What does it cost to align the spins of Th²⁸⁺?

The thorium ion Th²⁸⁺ has 62 electrons and a fixed nucleus, with H = Σᵢ(−½∇ᵢ² − 90/rᵢ) + W (continuum, nonrelativistic, atomic units), where W sums 1/rᵢⱼ over 1891 pairs. Bound the lowest energy E(S) at total spin S = 0, 5, 9, 14, 19, 23, 26, 30 and 31, and compare it with the ground state's, E₀.

Bounds, including those on the percentage cost of full polarization, are rounded outwards (lower ones down, upper ones up). Gaps and percentages come from the printed numbers.

The Hartree–Fock determinant [Kr] 4d¹⁰ 4f¹⁴ 5s² ¹S gives E₀ ≤ −24030. A multiplet of spin S or more has a component with 31 + S electrons up and 31 − S down, which fill levels separately. Without W, shell n holds n² of each at −4050/n²:

S | up, by shell | down, by shell | Σ 1/(2n²) | E(S) ≥
0 | 1 + 4 + 9 + 16 + 1 | 1 + 4 + 9 + 16 + 1 | 101/25 | −32724
5 | 1 + 4 + 9 + 16 + 6 | 1 + 4 + 9 + 12 | 799/200 | −32360
9 | 1 + 4 + 9 + 16 + 10 | 1 + 4 + 9 + 8 | 79/20 | −31995
14 | 1 + 4 + 9 + 16 + 15 | 1 + 4 + 9 + 3 | 623/160 | −31540
19 | 1 + 4 + 9 + 16 + 20 | 1 + 4 + 7 | 341/90 | −30690
23 | 1 + 4 + 9 + 16 + 24 | 1 + 4 + 3 | 547/150 | −29538
26 | 1 + 4 + 9 + 16 + 25 + 2 | 1 + 4 | 127/36 | −28575
30 | 1 + 4 + 9 + 16 + 25 + 6 | 1 | 37/12 | −24975
31 | 1 + 4 + 9 + 16 + 25 + 7 | 0 | 187/72 | −21038

This already excludes S = 31 for the ground state. Smearing the 62 electrons to Gaussians of width s lowers their repulsion, and their difference from a screening charge (charges q shaped like exp(−r²/a²)) has a positive Coulomb energy. Dropping that square gives Onsager's inequality W ≥ Σᵢu(rᵢ) − D, with u(r) = maxₛ[Σq erf(r/√(a² + s²))/r − 1/(√(2π)s)] and D = ΣΣqq′/√(π(a² + a′²)). That leaves independent electrons, whose lowest levels we add up. In −½∇² − 90/r + u with no condition on the spin, (q, a) = (1.9, 0.017), (5.9, 0.048), (16.7, 0.12), (37.1, 0.32) gives D ≤ 7478.35 and, per electron, the lower bounds 1s² −3584.24, 2s² −647.22, 2p⁶ −628.51, 3s² −184.42, 3p⁶ −174.94, 3d¹⁰ −156.78, 4s² −66.75, 4p⁶ −62.32, 4d¹⁰ −53.93, 4f¹⁴ −42.32, 5s² −32.93, so E₀ ≥ −16925.32 − 7478.35 ≥ −24404.

Refitting the screening for each S, and taking a determinant of that spin, brackets each excitation energy:

S | determinant | E(S) ≤ | E(S) ≥ | E(S) − E₀
0 | [Kr] 4d¹⁰ 4f¹⁴ 5s² | −24030 | −24404 | 0 to 374
5 | [Kr] 4d¹⁰ 4f¹⁰ 5s 5p³ 5d² | −23979 | −24346 | 0 to 425
9 | [Kr] 4d⁹ 4f⁷ 5s 5p³ 5d⁵ 5f | −23899 | −24256 | 0 to 505
14 | [Ar] 3d¹⁰ 4s² 4p⁵ 4d⁵ 4f⁷ 5s 5p³ 5d⁵ 5f⁶ | −23722 | −24066 | 0 to 682
19 | [Ar] 3d⁸ 4s 4p³ 4d⁵ 4f⁷ 5s 5p³ 5d⁵ 5f⁷ 5g⁴ | −23281 | −23602 | 428 to 1123
23 | [Ne] 3s² 3p⁵ 3d⁵ 4s 4p³ 4d⁵ 4f⁷ 5s 5p³ 5d⁵ 5f⁷ 5g⁸ | −22635 | −22929 | 1101 to 1769
26 | [Ne] 3s 3p³ 3d⁵ 4s 4p³ 4d⁵ 4f⁷ 5s 5p³ 5d⁵ 5f⁷ 5g⁹ 6s 6p | −22080 | −22350 | 1680 to 2324
30 | 1s² 2s 2p³ 3s 3p³ 3d⁵ 4s 4p³ 4d⁵ 4f⁷ 5s 5p³ 5d⁵ 5f⁷ 5g⁹ 6s 6p³ 6d² | −19380 | −19589 | 4441 to 5024
31 | 1s 2s 2p³ 3s 3p³ 3d⁵ 4s 4p³ 4d⁵ 4f⁷ 5s 5p³ 5d⁵ 5f⁷ 5g⁹ 6s 6p³ 6d³ | −15705 | −15880 | 8150 to 8699

Here are the certificates for four of these rows. For S = 14, (q, a) = (2.6, 0.019), (9.5, 0.064), (23.6, 0.17), (26.1, 0.5) and D ≤ 6794.16 (the unrounded sum of self-energies near 142, 563, 1307, 544 and cross terms near 417, 405, 153, 1393, 555, 1316). For S = 19, (q, a) = (2.3, 0.018), (8.2, 0.058), (21.9, 0.16), (29.5, 0.51) and D ≤ 6396.08 (the unrounded sum of self-energies near 117, 462, 1196, 681 and cross terms near 350, 353, 150, 1191, 532, 1364). For S = 26, (q, a) = (2.4, 0.019), (8.8, 0.06), (16.2, 0.18), (34.3, 0.5) and D ≤ 5666.90 (the unrounded sum of self-energies near 121, 515, 582, 939 and cross terms near 379, 242, 186, 848, 676, 1180). For S = 31, (q, a) = (2.6, 0.031), (9, 0.098), (21.4, 0.26), (28.7, 0.59) and D ≤ 4659.92 (the unrounded sum of self-energies near 87.0, 330, 703, 557 and cross terms near 257, 240, 143, 782, 487, 1075). Lower bounds on the filled levels:

subshell | S = 14 | S = 19 | S = 26 | S = 31
1s | 1↑ 1↓ −3598.77 | 1↑ 1↓ −3613.59 | 1↑ 1↓ −3646.06 | 1↑ −3748.63
2s | 1↑ 1↓ −662.20 | 1↑ 1↓ −675.09 | 1↑ 1↓ −702.84 | 1↑ −755.15
2p | 3↑ 3↓ −643.58 | 3↑ 3↓ −656.93 | 3↑ 3↓ −685.59 | 3↑ −745.60
3s | 1↑ 1↓ −198.21 | 1↑ 1↓ −206.73 | 1↑ −224.17 | 1↑ −246.26
3p | 3↑ 3↓ −188.88 | 3↑ 3↓ −197.76 | 3↑ −216.16 | 3↑ −240.50
3d | 5↑ 5↓ −171.07 | 5↑ 3↓ −180.89 | 5↑ −201.70 | 5↑ −229.16
4s | 1↑ 1↓ −76.21 | 1↑ −80.30 | 1↑ −87.36 | 1↑ −96.60
4p | 3↑ 2↓ −71.83 | 3↑ −76.04 | 3↑ −83.38 | 3↑ −93.28
4d | 5↑ −63.66 | 5↑ −68.14 | 5↑ −76.18 | 5↑ −86.80
4f | 7↑ −52.74 | 7↑ −57.66 | 7↑ −66.97 | 7↑ −77.53
5s | 1↑ −36.35 | 1↑ −37.76 | 1↑ −40.24 | 1↑ −44.23
5p | 3↑ −34.33 | 3↑ −35.74 | 3↑ −38.26 | 3↑ −42.42
5d | 5↑ −30.63 | 5↑ −32.05 | 5↑ −34.67 | 5↑ −38.91
5f | 6↑ −25.94 | 7↑ −27.33 | 7↑ −30.00 | 7↑ −33.94
5g | empty | 4↑ −22.50 | 9↑ −24.48 | 9↑ −27.71
6s | empty | empty | 1↑ −22.78 | 1↑ −24.36
6p | empty | empty | 1↑ −21.80 | 3↑ −23.42
6d | empty | empty | empty | 3↑ −21.61

So E(14) ≥ −17271.00 − 6794.16 ≥ −24066, E(19) ≥ −17205.36 − 6396.08 ≥ −23602, E(26) ≥ −16682.95 − 5666.90 ≥ −22350 and E(31) ≥ −11219.75 − 4659.92 ≥ −15880. As −23602 > −24030, every ground state of Th²⁸⁺ has S ≤ 18. S = 14 is not excluded: its determinant is 308 above the best one, but its gap is 344. Between neighbouring rows the bounds prove E(14) < E(19), E(19) < E(23), E(23) < E(26), E(26) < E(30) and E(30) < E(31).

Each gap, split by evaluating the steps in the determinant, against its exchange energy X (uncertified):

S | gap | smearing loss | dropped square | the rest | X | gap/X
0 | 374 | 163 | 208 | 3 | 389 | 0.96
5 | 367 | 160 | 203 | 4 | 384 | 0.96
9 | 357 | 156 | 199 | 2 | 379 | 0.94
14 | 344 | 148 | 193 | 3 | 376 | 0.91
19 | 321 | 137 | 181 | 3 | 370 | 0.87
23 | 294 | 124 | 168 | 2 | 360 | 0.82
26 | 270 | 113 | 156 | 1 | 356 | 0.76
30 | 209 | 85 | 123 | 1 | 328 | 0.64
31 | 175 | 64 | 109 | 2 | 305 | 0.57

From S = 0 to 31 the antiparallel pairs, which no Fermi hole keeps apart, go from 961 to 0, and the smearing loss from 42% to 21% of X. Full polarization costs between 33.9% and 35.7% of the total binding energy.